Moment hierarchy for the spin-1 Heisenberg model on a three-coordinated hexagonal net, J = (1, 1)

Spins 1 sit on an infinite three-coordinated hexagonal net. Its 3D cell has six sites (A1 to A6), and A3(0,0,1) is A3 shifted by (0,0,1) cells. Each cell's nine bonds form two symmetry classes:
class 1, J₁ = 1: A1–A5, A2–A6, A3–A4 (making dimers)
class 2, J₂ = 1: A1–A2, A1–A3, A2–A3(0,0,1), A4–A5(1,1,0), A4–A6(0,1,−1), A5–A6(−1,0,0) (making chains)
H = Σ J Sᵢ·Sⱼ counts each bond once, with ħ = 1. Bound the ground-state energy per site, e.

Bounds and proved ranges are rounded outwards (lower ends down, upper ends up), and a tiny safety margin can shift even round values. Gaps and percentages come from the printed numbers.

Let c₁, c₂ be the means of ⟨S·S⟩ over each class. Then e = 0.5 c₁ + c₂. Squares give a first bound. Their four-spin terms cancel by S×S = iS, and an unbonded pair is given its extreme S·S.
Let S be A1's spin, and L₁ the spin of A5 and L₂ the sum over A2, A3. For U = −4S − L₁ − L₂ + iS×(L₁ + L₂) and V = 4 + S·(L₁ + L₂),
  0 ≤ U†·U + V² = 48 + 21S·L₁ + 21S·L₂ + 3L₁² + 6L₁·L₂ + 3L₂².
On average S·L₁ = c₁, S·L₂ = 2c₂, L₁² = 2, L₁·L₂ ≤ 2 and L₂² ≤ 6, so 21c₁ + 42c₂ ≥ −84.
Multiplying by 1/42 gives e ≥ −2.0000.

Any state bounds e from above. These repeat a unit along the given cell vectors, perhaps with commuting or disjoint gates on top, so that interval arithmetic can evaluate them on the infinite lattice.
optimized unit | repeated by | e ≤
twelve unentangled spins | (1,0,0) (0,1,0) (0,0,2) | −1.5 + 10⁻⁶
twelve spins with 18 commuting gates exp(−iθSᶻSᶻ), one a bond, in local axes | (1,0,0) (0,1,0) (0,0,2) | −1.7696
two 9-site and one 6-site cluster | (1,1,−2) (1,0,0) (0,1,2) | −1.6967
two 9-site and one 6-site cluster joined by six 3-site and three 2-site gates | (1,1,−2) (1,0,0) (0,1,2) | −1.8047

The matrix ⟨P†Q⟩ over any list of operators is positive semidefinite in every state. A ground state averaged over symmetries keeps its energy, so entries can be equated under translations and 12 point operations, and many vanish or coincide by spin symmetries and time reversal. Optimizing over the remaining entries, or moments, is a semidefinite program, whose dual certificate is verified in interval arithmetic. The list is centred on A1, with 1 included, and reach is the sum of an operator's sites' distances from the centre, in bonds. For example, with A1, A5, A2 as sites 0 to 2, the matrix's real part, summed over components, includes
P \ Q | S₀ | S₁ | S₂ | iS₀×S₁ | iS₀×S₂
S₀ | 2 | c₁ | c₂ | −c₁ | −c₂
S₁ | c₁ | 2 | ⟨S₁·S₂⟩ | c₁ | 0
S₂ | c₂ | ⟨S₁·S₂⟩ | 2 | 0 | c₂
iS₀×S₁ | −c₁ | c₁ | 0 | 4 − c₁ − ⟨(S₀·S₁)²⟩ | 2⟨S₁·S₂⟩ − Re⟨(S₀·S₁)(S₀·S₂)⟩
iS₀×S₂ | −c₂ | 0 | c₂ | 2⟨S₁·S₂⟩ − Re⟨(S₀·S₁)(S₀·S₂)⟩ | 4 − c₂ − ⟨(S₀·S₂)²⟩

rung | operators added (how many) | moments | e ≥ | relative gap to −1.8047 | uncertified c₁, c₂ | seconds
1 | Sᵢ to reach 1 (4) | 4 | −3.0001 | 66% | −2.00, −2.00 | <0.1
2 | Sᵢ to reach 5 (74) | 160 | −3.0001 | 66% | −2.00, −2.00 | <0.1
3 | Sᵢ·Sⱼ on bonds to reach 7 (45) | 290 | −3.0001 | 66% | −2.00, −2.00 | 0.1
4 | Sᵢ×Sⱼ on bonds to reach 7 (45) | 542 | −1.8967 | 5.1% | −1.26, −1.26 | 0.5
5 | rank-2 SᵢSⱼ on bonds to reach 7 (45) | 542 | −1.8967 | 5.1% | −1.26, −1.26 | 0.5
6 | products of spins two steps apart to reach 2 (27) | 858 | −1.8763 | 4.0% | −1.25, −1.25 | 1
7 | three-spin products to reach 3 (36) | 1353 | −1.8602 | 3.1% | −1.24, −1.24 | 2
8 | Sᵢ to reach 7 (189); Sᵢ·Sⱼ on bonds to reach 9 (81); Sᵢ×Sⱼ on bonds to reach 11 (141); rank-2 SᵢSⱼ on bonds to reach 9 (81); products of spins two steps apart to reach 4 (72); three-spin products to reach 5 (48) | 4275 | −1.8531 | 2.7% | −1.23, −1.24 | 59
Rank 2 is the symmetric traceless part of the tensor product, and pairs two steps apart get all three products. Three-spin products live on connected triples, as Sᵢ(Sⱼ·Sₖ) and Sᵢ·(Sⱼ×Sₖ). The levels of a two-arm star require 2c₂ ≥ −3, but rungs 1, 2 and 3 have −4.00, −4.00 and −4.00. Rung 4 has −2.52.

Starting from rung 7's −1.8602, each group of operators is either dropped or extended by one shell, and the extensions' gains were used to choose rung 8:
operators | e ≥ if dropped | next reach (how many) | moments | e ≥ if extended
Sᵢ | −1.9221 | 6 (124) | 1740 | −1.8587
Sᵢ·Sⱼ on bonds | −1.8702 | 9 (81) | 1552 | −1.8602
Sᵢ×Sⱼ on bonds | −1.9173 | 9 (81) | 1751 | −1.8578
rank-2 SᵢSⱼ on bonds | −1.8602 | 9 (81) | 1950 | −1.8602
products of spins two steps apart | −1.8690 | 4 (72) | 1782 | −1.8590
three-spin products | −1.8763 | 5 (48) | 1548 | −1.8599
Dropping Sᵢ costs most, 0.0619 or 112% of that rung's gap. Of the extensions that were run, that of Sᵢ×Sⱼ on bonds gains most, 0.0024 or 4.3% of that rung's gap.

Rung 8 raises the −2.0000 worked out above to −1.8531, with a separate certificate that isn't printed. So −1.8531 ≤ e ≤ −1.8047, which is 0.3047 to 0.3531 below the unentangled state's −1.5. Quantum Monte Carlo on 768 sites at temperature 1/20 gives an uncertified −1.8238 ± 0.0002, 61% of the way from the lower bound to the upper. Minimizing and maximizing a mean under rung 7 and e ≤ −1.8047 bounds it too.
symmetry-averaged mean | rung 8, uncertified | best trial state | proved range
c₁ | −1.234 | −1.215 | −1.515 to −0.890
c₂ | −1.236 | −1.197 | −1.360 to −1.047
S·S on A1–A2(0,0,−1) (2 steps) | 0.823 | not run | 0.526 to 0.968
S·S on A1–A4 (2 steps) | 0.819 | not run | 0.588 to 0.956
S·S on A1–A1(0,0,1) (3 steps) | −0.763 | not run | −1.109 to −0.178
S·S on A1–A4(0,0,1) (3 steps) | −0.760 | not run | −1.036 to −0.398
S·S on A1–A4(0,−1,0) (4 steps) | 0.742 | not run | not run

At other values of J₂, rung 7 and a state with commuting gates, its repeating unit and angles chosen afresh for each row, give these bounds, beside the rung's uncertified means:
J₂ | e ≥ | e ≤ | relative gap | c₁ | c₂ | S·S on A1–A2(0,0,−1)
0.25 | −1.0636 | −0.9779 | 8.8% | −1.81 | −0.63 | 0.38
0.5 | −1.2813 | −1.2108 | 5.8% | −1.54 | −1.03 | 0.70
0.75 | −1.5582 | −1.4808 | 5.2% | −1.36 | −1.17 | 0.79
1.25 | −2.1761 | −2.0687 | 5.2% | −1.14 | −1.28 | 0.84
1.5 | −2.5007 | −2.3738 | 5.3% | −1.07 | −1.31 | 0.85
2 | −3.1660 | −2.9940 | 5.7% | −0.95 | −1.35 | 0.85